Flux 0 or π in the Hubbard model on a chain with triangles and four sites per cell

Spin-½ electrons move on an infinite one-dimensional lattice with sites A, B, C and D in each cell. Each cell's bonds, with the far end's cell offset in brackets, are of five types:
  α: A–C, A–D(1)
  β: A–D, A–C(1)
  γ: B–C, B–D
  δ: C–D
  ζ: C–D(1)
Coordination numbers are 4 for A, 2 for B, and 5 for C and D.

  H = −Σ_bonds t T_ij + Σ_sites U d_i,

with T_ij = Σ_σ (c†_iσ c_jσ + h.c.), n_i = n_i↑ + n_i↓ and d_i = n_i↑ n_i↓. Here t = 1 and U = 8. In a second model t has the opposite sign on C–D, in every cell. Which has the lower ground-state energy per site e, at n = 1/4, 1/2, 1, 5/4 and 3/2 electrons per site?

Bounds are rounded outwards (lower ones down, upper ones up). Gaps come from the printed numbers.

Only the product of signs around a ring matters. The mean diagonal element of the k-th power of the matrix −t_ij sums closed walks of k steps. For k = 2 to 5 it is 4, −6, 41 and −117.5 in the first model, and 4, 3, 33 and 37.5 in the second, so rings of three sites tell them apart.

Lower bounds come from Anderson's argument. In a symmetry-averaged state equivalent terms have equal means, so one cell of H − μ Σ n_i has the same mean as any cluster operator h with the same total coefficient for each type of term. That mean is at least the lowest level of h over all particle numbers, or the sum of these if several clusters share h. The equivalent sites are C ~ D. In the second model the symmetries may change signs of c, so within a type a hopping on a reversed bond counts with a minus sign. The coefficients are optimized on the sites A0 B0 C0 D0 (I) and A0 C0 D0 D1 (II), and then on A0 C0 A1 B1 C1 D1 D2, there with T_ij and S_i·S_j allowed on further pairs (S_i the spin at i), in 0.9 s a point. Sites are named by position, so B1 is site B of cell 1. Upper bounds are from matrix-product states of bond dimension up to 56. The gap between the two is given relative to the energy that the upper bound gains over uncorrelated sites, filled at random so as to minimize just the on-site terms.

For the first model at n = 1, with sites numbered from 1 as listed, the coefficients on four sites, at μ = 5.5, round to
  h on I = −0.53 T_13 − 1.65 T_14 − 0.51 T_23 − 1.49 T_24 − 0.68 T_34 + 4.56 d_1 + 8 d_2 − 0.14 d_3 + 8.49 d_4 − 3.81 n_1 − 5.5 n_2 − 0.06 n_3 − 5.49 n_4.
  h on II = −0.73 T_12 − 0.74 T_14 − 0.35 T_13 − 0.32 T_23 − T_24 + 3.44 d_1 + 5.21 d_2 − 0.26 d_3 + 2.7 d_4 − 1.69 n_1 − 3.35 n_2 + 0.17 n_3 − 2.27 n_4.
With 0, 1, 2, … electrons the lowest levels are about 0.00, −7.54, −13.41, −16.935, −16.937, −16.931, −16.36, −13.51, −8.81 on I; 0.00, −4.36, −7.64, −8.482, −8.483, −8.493, −7.82, −5.77, −3.19 on II. The proved minima give e ≥ [−16.9375 − 8.4932 + 5.5 × 4]/4 ≥ −0.858. A separate certificate, not shown, has less rounded coefficients, and its own minima over all particle numbers give −0.855.

For the second, the coefficients on four sites, at μ = 3.38, round to
  h on I = −0.71 T_13 − 1.79 T_14 − 0.53 T_23 − 1.47 T_24 + 1.04 T_34 + 5.67 d_1 + 8 d_2 − 0.04 d_3 + 8.39 d_4 − 1.88 n_1 − 3.38 n_2 + 0.28 n_3 − 2.52 n_4.
  h on II = −0.63 T_12 − 0.66 T_14 − 0.21 T_13 − 0.04 T_23 − T_24 + 2.33 d_1 + 3.86 d_2 − 0.19 d_3 + 3.98 d_4 − 1.5 n_1 − 2.29 n_2 + 0.12 n_3 − 2.35 n_4.
The levels are about 0.00, −4.95, −8.47, −9.805, −9.810, −9.816, −6.45, −0.71, 7.02 on I; 0.00, −3.70, −6.53, −7.264, −7.258, −7.21, −6.31, −4.66, −2.06 on II. The proved minima give e ≥ [−9.8164 − 7.2638 + 3.38 × 4]/4 ≥ −0.891. A separate certificate with less rounded coefficients gives −0.888.

The table's other lower bounds, including all those on 7 sites, come from separate certificates that are not shown. Unless stated otherwise, what follows uses the better lower bound in each row.
n | model | lower bound, 4 sites | lower bound, 7 sites | upper bound | uncorrelated sites | gap
1/4 | first | −1.030 | −0.997 | −0.899 | 0 | 11%
1/4 | second | −0.770 | −0.729 | −0.658 | 0 | 11%
1/2 | first | −1.705 | −1.279 | −1.225 | 0 | 4.4%
1/2 | second | −1.279 | −1.034 | −0.956 | 0 | 8.2%
1 | first | −0.855 | −0.533 | −0.441 | 0 | 21%
1 | second | −0.888 | −0.547 | −0.455 | 0 | 20%
5/4 | first | 0.764 | 1.032 | 1.141 | 2.000 | 13%
5/4 | second | 0.633 | 0.873 | 0.969 | 2.000 | 9.3%
3/2 | first | 2.894 | 3.007 | 3.127 | 4.000 | 14%
3/2 | second | 2.643 | 2.720 | 2.773 | 4.000 | 4.3%

The second energy minus the first lies, at
  n = 1/4: between −0.729 + 0.899 = 0.17 and −0.658 + 0.997 = 0.339, so the first model is lower.
  n = 1/2: between −1.034 + 1.225 = 0.191 and −0.956 + 1.279 = 0.323, so the first model is lower.
  n = 1: between −0.547 + 0.441 = −0.106 and −0.455 + 0.533 = 0.078, so these bounds do not decide. The trial energies differ by −0.014.
  n = 5/4: between 0.873 − 1.141 = −0.268 and 0.969 − 1.032 = −0.063, so the second model is lower.
  n = 3/2: between 2.720 − 3.127 = −0.407 and 2.773 − 3.007 = −0.234, so the second model is lower.
The 4-site bounds already decide n = 1/4 and 3/2. By continuity the two energies cross between n = 1/2 and 5/4.